Quantum bond vibrations in a C₂₀H₁₄ skeleton with two six-membered rings, one seven-membered ring and one eight-membered ring

In a Su–Schrieffer–Heeger model without Coulomb terms, 20 π electrons in all, each of spin ½, move on 20 carbon atoms, bonded along 1–2–3–4–5–6–1, 3–11–12–13–14–15–16–17–18–19–20–9–10–11, 4–7–8–9, 10–15. The one-electron matrix h has −t on each of the 23 bonds, and each t is the coordinate of its own untruncated oscillator, with the potential (t − 1)²/κ and the quantum ω. In units of an unstrained bond's hopping, κ = 0.5 and ω = 0.1. Enclose the ground energy E, counted from the free oscillators' zero-point energy.

Bounds are rounded outwards (lower ones down, upper ones up), and both terms of a bond's energy are rounded so as to lower it. The tables' gaps come from the printed numbers.

At t = 1, det(x + h) = (x² − 2)(x¹⁸ − 21x¹⁶ + 179x¹⁴ − 803x¹² − 2x¹¹ + 2056x¹⁰ + 18x⁹ − 3046x⁸ − 60x⁷ + 2523x⁶ + 90x⁵ − 1058x⁴ − 60x³ + 175x² + 14x − 2). The occupied Hückel levels are −2.487, −2.113, −1.843, −1.670, −1.414, −1.292, −1.191, −0.822, −0.660, −0.076, which before rounding give −27.134. A Lewis structure that doubles 1–6, 2–3, 4–5, 7–8, 9–20, 10–15, 11–12, 13–14, 16–17, 18–19, at t = 1.5, gives E ≤ −10·2.5 = −25.

At any geometry the electrons' energy is at least −tr|X|, with X = h − μ, and tr|X| ≤ tr(A + XA⁻¹X)/2 for every matrix A > 0. That is quadratic in the t's, so H lies above a set of softened harmonic oscillators. For μ = 0 and a diagonal A, each atom adds −A/2. A bond gains −ct², with c the mean of 1/A on its two atoms, and its ground energy is −c/(1 − κc) + (ω/2)(√(1 − κc) − 1).
A = 2, as in McClelland's bound, gives E ≥ −20·1 − 23(0.6667 + 0.0067) = −35.4882. Better, take A = 1.9 on the 14 atoms with two bonds and 2.3 on the six atoms with three bonds:
ten bonds of type 2–2: c = 10/19, 1 − κc = 14/19, energy −0.7143 − 0.0071
eight bonds of type 2–3: c = 210/437, 1 − κc = 332/437, energy −0.6326 − 0.0065
five bonds of type 3–3: c = 10/23, 1 − κc = 18/23, energy −0.5556 − 0.0058
So E ≥ −(14·1.9 + 6·2.3)/2 − 10·0.7214 − 8·0.6391 − 5·0.5614 = −35.3338.

From above, relaxing the bonds to t = 1 + κp, with p the bond order, moves the levels to −3.17, −2.74, −2.41, −2.18, −1.82, −1.66, −1.56, −1.12, −0.88, −0.25, at an elastic cost of 4.250. From the unrounded levels, that determinant gives E ≤ −31.332, and mixing in states with one phonon and one electron–hole pair gives E ≤ −31.391 (40 ms). The unrounded levels' HOMO–LUMO gap goes from 0.241 to 0.588. The tables give upper minus lower bound relative to the upper bound's gain over Hückel, here 4.257. The choice A = |X|, with μ at the Fermi level, makes the inequality exact at one geometry. At the relaxed one its diagonal is 1.75, 1.73, 1.98, 2.03, 1.71, 1.76, 1.65, 1.69, 1.95, 1.93, 2.00, 1.70, 1.77, 1.69, 2.01, 1.61, 1.71, 1.63, 1.69, 1.59. The first two rows are worked above, and each later bound is a separate certificate with a full matrix A.
A | E ≥ | gap
a number | −35.4882 | 96%
by number of bonds | −35.3338 | 93%
|X| with every t ≈ 1.29 | no bound: the oscillators are unstable | undefined
|X| at the relaxed geometry | −31.632 | 5.7%
optimized (40 ms) | −31.622 | 5.4%

At the relaxed geometry the comparison potential touches the true one and is convex, so for classical nuclei that geometry is the global minimum (to 10⁻⁶ in energy). The optimized A leaves frequencies of 0.47 to 0.88 times ω. Against the determinant it loses 0.290, 3.4% of that in the potential's minimum and 96.6% in zero-point energy, while the phonon admixture gains 0.059. Uncertified:
bonds | Hückel p | relaxed t | mean t in the lower bound
1–2 | 0.68 | 1.34 | 1.34
1–6 | 0.64 | 1.32 | 1.32
2–3 | 0.62 | 1.31 | 1.31
3–4 | 0.54 | 1.28 | 1.28
3–11 | 0.41 | 1.18 | 1.19
4–5 | 0.59 | 1.30 | 1.30
4–7 | 0.48 | 1.21 | 1.22
5–6 | 0.69 | 1.34 | 1.34
7–8 | 0.75 | 1.40 | 1.39
8–9 | 0.52 | 1.23 | 1.24
9–10 | 0.36 | 1.16 | 1.17
9–20 | 0.67 | 1.38 | 1.34
10–11 | 0.60 | 1.31 | 1.30
10–15 | 0.56 | 1.29 | 1.28
11–12 | 0.56 | 1.29 | 1.29
12–13 | 0.70 | 1.35 | 1.34
13–14 | 0.62 | 1.31 | 1.32
14–15 | 0.64 | 1.33 | 1.32
15–16 | 0.39 | 1.17 | 1.19
16–17 | 0.79 | 1.43 | 1.40
17–18 | 0.49 | 1.20 | 1.23
18–19 | 0.74 | 1.41 | 1.37
19–20 | 0.53 | 1.23 | 1.26

one change | range of relaxed t | E ≥, relaxed A | E ≥, optimized A | E ≤ | gap
ω = 0.03 | as above | −31.423 | −31.422 | −31.351 | 1.7%
ω = 0.3 | as above | −32.230 | −32.149 | −31.492 | 15%
ω = 0.5 | as above | −32.828 | −32.631 | −31.576 | 24%
ω = 1 | as above | −34.322 | −33.727 | −31.741 | 43%
κ = 0.1 | 1.03 to 1.08 | −28.046 | −28.044 | −27.981 | 7.4%
κ = 0.2 | 1.07 to 1.16 | −28.950 | −28.944 | −28.830 | 6.7%
κ = 0.3 | 1.10 to 1.25 | −29.847 | −29.839 | −29.681 | 6.2%
κ = 1.2 | 1.33 to 2.09 | unstable | −37.868 | −37.473 | 3.8%
κ = 1.5 | 1.39 to 2.38 | unstable | −40.567 | −40.121 | 3.4%